Temple's bound for H₄³⁺ as a disphenoid

Nuclei 1,2 (charge 1) are at height z = 2.4, 2 from the z axis, at azimuths 0° and 180°; nuclei 3,4 (charge 1) are at height z = −2.4, 2 from the z axis, at azimuths 90° and 270°. They are held fixed. An electron in ℝ³, at distances r₁, …, r₄ from them, has H = −½Δ − 1/r₁ − 1/r₂ − 1/r₃ − 1/r₄ in atomic units. We enclose its ground energy E from a trial function's mean ⟨H⟩ and variance σ².

Bounds are rounded outwards (lower ones down, upper ones up), and gaps come from the printed numbers. Each basis's ⟨H⟩ and Eckart's numerator are rounded up, and ρ and Eckart's denominator down.

The point group D₂d makes all 4 sites equivalent. The distances, which the sums use unrounded, are
site | to 1 | to 2 | to 3 | to 4 | others' charge/distance, summed | ⟨H⟩ in its 1s orbital
1 | 0 | 4 | 5.57 | 5.57 | 0.609 | −1.11

The ground state has no node, so the group leaves it unchanged, and all trial functions below are invariant too. If ρ is at most the next level of that symmetry, then ⟨(H−E)(H−ρ)⟩ ≥ 0, so E ≥ ⟨H⟩ − σ²/(ρ − ⟨H⟩) once ⟨H⟩ < ρ. Birman–Schwinger with N Sturmian shells on each of the 4 sites and a bounded tail certifies these floors under the first three such levels:
N | lowest | second | third | time
2 | −2.01 | −1.21 | −1.15 | 10 ms
4 | −1.35 | −0.888 | −0.724 | 10 ms
6 | −1.24 | −0.795 | −0.640 | 20 ms
8 | −1.22 | −0.772 | −0.632 | 30 ms
12 | −1.21 | −0.762 | −0.631 | 0.1 s
19 | −1.200 | −0.7588 | −0.6299 | 3.7 s
So take ρ = −0.759.

As a first trial function u, add up
e^(−0.06rᵢ²) + 10e^(−0.3rᵢ²) + 10e^(−2rᵢ²) for i = 1–4.
With T = −½Δ and V = T − H, normalized u has ⟨T⟩ = 0.344, ⟨V⟩ = 1.505, ‖Tu‖² = 0.578, 2⟨Tu,Vu⟩ = 1.981 and ⟨V²⟩ = 2.970. So ⟨H⟩ is in [−1.161, −1.160] and σ² = ‖Hu‖² − ⟨H⟩² ≈ 0.578 − 1.981 + 2.970 − 1.347, from unrounded integrals, is at most 0.220, which gives E ≥ −1.161 − 0.220/0.401 ≥ −1.71.

Now give each site Gaussians with exponents 0.015×2.5ʲ, j = 0–31 for s, 1–10 for p, 1–6 for d and 2–4 for f, and keep their combinations of that symmetry; the interval integrals take 1.7 s. Temple uses the Ritz vector, and Lehmann's bound is Temple's maximized over the basis, which grows in j or in angular momentum, whichever gives the smaller σ². The split is the percentage of σ² within 0.15 of a site, from 0.15 to 1.5, and beyond 1.5 (uncertified).
basis | size | ⟨H⟩ | σ² ≤ | split | Temple | Lehmann | its gap/(−E)
s, j≤3 | 4 | −1.113 | 0.196 | 35/51/14 | −1.67 | −1.48 | 31%
sp, j≤3 | 10 | −1.147 | 0.164 | 38/53/9 | −1.57 | −1.31 | 14%
sp, j≤6 | 19 | −1.1945 | 0.162 | 86/13/1 | −1.567 | −1.285 | 7.6%
sp, j≤10 | 31 | −1.1965 | 0.0367 | 93/2/5 | −1.281 | −1.248 | 4.3%
sp, j≤15 | 36 | −1.1965 | 0.00608 | 59/8/33 | −1.211 | −1.209 | 1.0%
sp, j≤20 | 41 | −1.19657 | 0.00295 | 16/17/67 | −1.2034 | −1.2006 | 0.34%
spd, j≤20 | 59 | −1.19841 | 0.000659 | 59/10/31 | −1.2000 | −1.1997 | 0.11%
spd, j≤25 | 64 | −1.198415 | 0.000328 | 18/20/62 | −1.19917 | −1.19878 | 0.030%
spdf, j≤25 | 76 | −1.198521 | 6.09×10⁻⁵ | 62/10/28 | −1.19866 | −1.19865 | 0.011%
spdf, j≤31 | 82 | −1.1985211 | 2.75×10⁻⁵ | 16/21/63 | −1.198584 | −1.198565 | 0.0037%
In the last row Temple's bound is 2.75×10⁻⁵/0.440 ≈ 6.3×10⁻⁵ under ⟨H⟩, and beats the Sturmian floor −1.200.

Raising the top exponent from 143 to 13970 divides σ² by 6.0 and lifts Temple's bound by 0.070, while the unrounded ⟨H⟩ moves by 1×10⁻⁵. In the row sp, j≤6, Lehmann's vector cuts Temple's error, measured from −1.1985211, 4.3-fold although only 54% of it is the wanted state; 39% is the last row's second Ritz state, at −0.758.

Leaving out some of the 82 functions moves the two unrounded bounds as follows:
left out | ⟨H⟩ rises by | Lehmann falls by
j>10 | 9.0×10⁻⁶ | 0.0042
exponents up to 0.0375 | 9.4×10⁻⁷ | 7.2×10⁻⁷
p | 0.0090 | 0.0040
d | 0.0015 | 0.00094
f | 0.00011 | 0.00012

The second level's floor from N = 2, −1.21, is under E itself and can't serve as ρ. With ρ = −0.888 from N = 4, Temple's last gap would be 8.9×10⁻⁵ in place of 6.3×10⁻⁵. Ignoring symmetry, ρ couldn't exceed the first excited level, about −1.1385 (uncertified), which would widen the gap at least 7.3-fold. Lehmann's method with two levels under ρ = −0.63 gives E ≥ −1.198548. Its floor for the second level of this symmetry, with the second Ritz value, puts that level in [−0.75804, −0.75762], which is [0.44048, 0.44093] above E. By Eckart's inequality, at most (⟨H⟩ − E)/(ρ − E) ≤ 2.7×10⁻⁵/0.439 ≤ 6.2×10⁻⁵ of the last Ritz vector's squared norm lies outside the true state. Altogether −1.198548 ≤ E ≤ −1.1985211.